Sums of squares for a spin-½ chain with XXZ and ZX terms

Each site n ∈ ℤ has a spin ½, with Pauli matrices Xₙ, Yₙ, Zₙ, and

H = Σₙ [−XₙXₙ₊₁Zₙ₊₂ − ZₙXₙ₊₁].

Bound the ground-state energy per site, e, by writing H as a constant plus squares.

Bounds are rounded outwards (lower ones down, upper ones up). Gaps come from the printed numbers.

Term by term, e ≥ −2. Anticommuting terms do better, with a term shared among its translates where that helps: (−0.5Z₁X₂ − 0.5Z₂X₃)² = 0.5 and (−(1/3)X₁X₂Z₃ − (1/3)X₂X₃Z₄ − (1/3)X₃X₄Z₅)² = 1/3, so e ≥ −√0.5 − √(1/3) ≥ −1.285.

A square A†A has a nonnegative mean, and a Pauli string's lies in [−1, 1]. Write ≃ for equality once summed over translates.
A = 11 − 8Z₁X₂ − 9Z₂X₃ − X₂X₃Z₄ + 3X₃X₄Z₅ has A†A = 276 − 176Z₁X₂ − 198Z₂X₃ − 22X₂X₃Z₄ + 66X₃X₄Z₅ + 16Z₁X₃Z₄ − 54Z₂X₄Z₅ − 48Z₁X₂X₃X₄Z₅ ≃ 276 − 374Z₁X₂ + 44X₁X₂Z₃ − 38Z₁X₃Z₄ − 48Z₁X₂X₃X₄Z₅.
B = 11 − 3Z₁X₂ − 6X₁X₂Z₃ − 4X₂X₃Z₄ − 5X₃X₄Z₅ has B†B = 207 − 66Z₁X₂ − 132X₁X₂Z₃ − 88X₂X₃Z₄ − 110X₃X₄Z₅ + 24Z₁X₃Z₄ + 30Z₁X₂X₃X₄Z₅ ≃ 207 − 66Z₁X₂ − 330X₁X₂Z₃ + 24Z₁X₃Z₄ + 30Z₁X₂X₃X₄Z₅.
The summand of H is then ≃ 0.00209 A†A + 0.00331 B†B − 1.26201 + 0.00012 Z₁X₂ + 0.00034 X₁X₂Z₃ − 0.00002 Z₁X₃Z₄ + 0.00102 Z₁X₂X₃X₄Z₅, so e ≥ −1.26201 − 0.00012 − 0.00034 − 0.00002 − 0.00102 = −1.26351.

Matrix-product states of bond dimension χ give e ≤ −1.005 (χ = 2), −1.062 (χ = 4), −1.072 (χ = 8), −1.074 (χ = 16) and −1.075 (χ = 32). From its unrounded means, the best has ⟨A†A⟩ = 42 and ⟨B†B⟩ = 29.6. With their weights these contribute 0.088 + 0.098 = 0.186 to its excess of about 0.189 over −1.26351, and the leftover strings the rest. The best product state found has −0.870, which puts the correlation energy at about 0.205. Gaps to −1.075 below are fractions of that.

A semidefinite program finds the best squares built from all strings, of limited length, in a window of sites, with leftover terms of H bounded by their size:

most factors | most sites spanned | window | strings | e ≥ | gap | time
1 | 1 | 4 | 13 | −2 | 451% | 0.02 s
1 | 1 | 12 | 37 | −2 | 451% | 0.02 s
2 | 2 | 4 | 40 | −1.345 | 132% | 0.03 s
2 | 2 | 10 | 112 | −1.300 | 110% | 0.3 s
2 | 3 | 6 | 100 | −1.220 | 71% | 0.2 s
3 | 3 | 4 | 112 | −1.334 | 126% | 0.2 s
3 | 3 | 6 | 208 | −1.157 | 40% | 3 s
2 | 3 | 10 | 184 | −1.215 | 68% | 2 s

So −1.157 ≤ e ≤ −1.075. The lower bound comes from the row (3, 3, 6), by a separate certificate that is not printed. The row (2, 3, 6) falls from −1.220 to −1.242 when the squares may not use Xₙ anywhere, −1.241 without Yₙ, −1.240 without XₙZₙ₊₁, −1.240 without YₙZₙ₊₁, −1.232 without Zₙ, −1.229 without XₙYₙ₊₁, −1.226 without ZₙYₙ₊₂ and −1.224 without XₙXₙ₊₁. Other strings, which it uses no more than these, were not tested.

uncertified mean | best row's optimum | trial state
XₙXₙ₊₁Zₙ₊₂ | 0.535 | 0.472
ZₙXₙ₊₁ | 0.621 | 0.604
ZₙXₙ₊₂Zₙ₊₃ | 0.503 | 0.404
ZₙXₙ₊₁Xₙ₊₂Xₙ₊₃Zₙ₊₄ | 0.350 | 0.283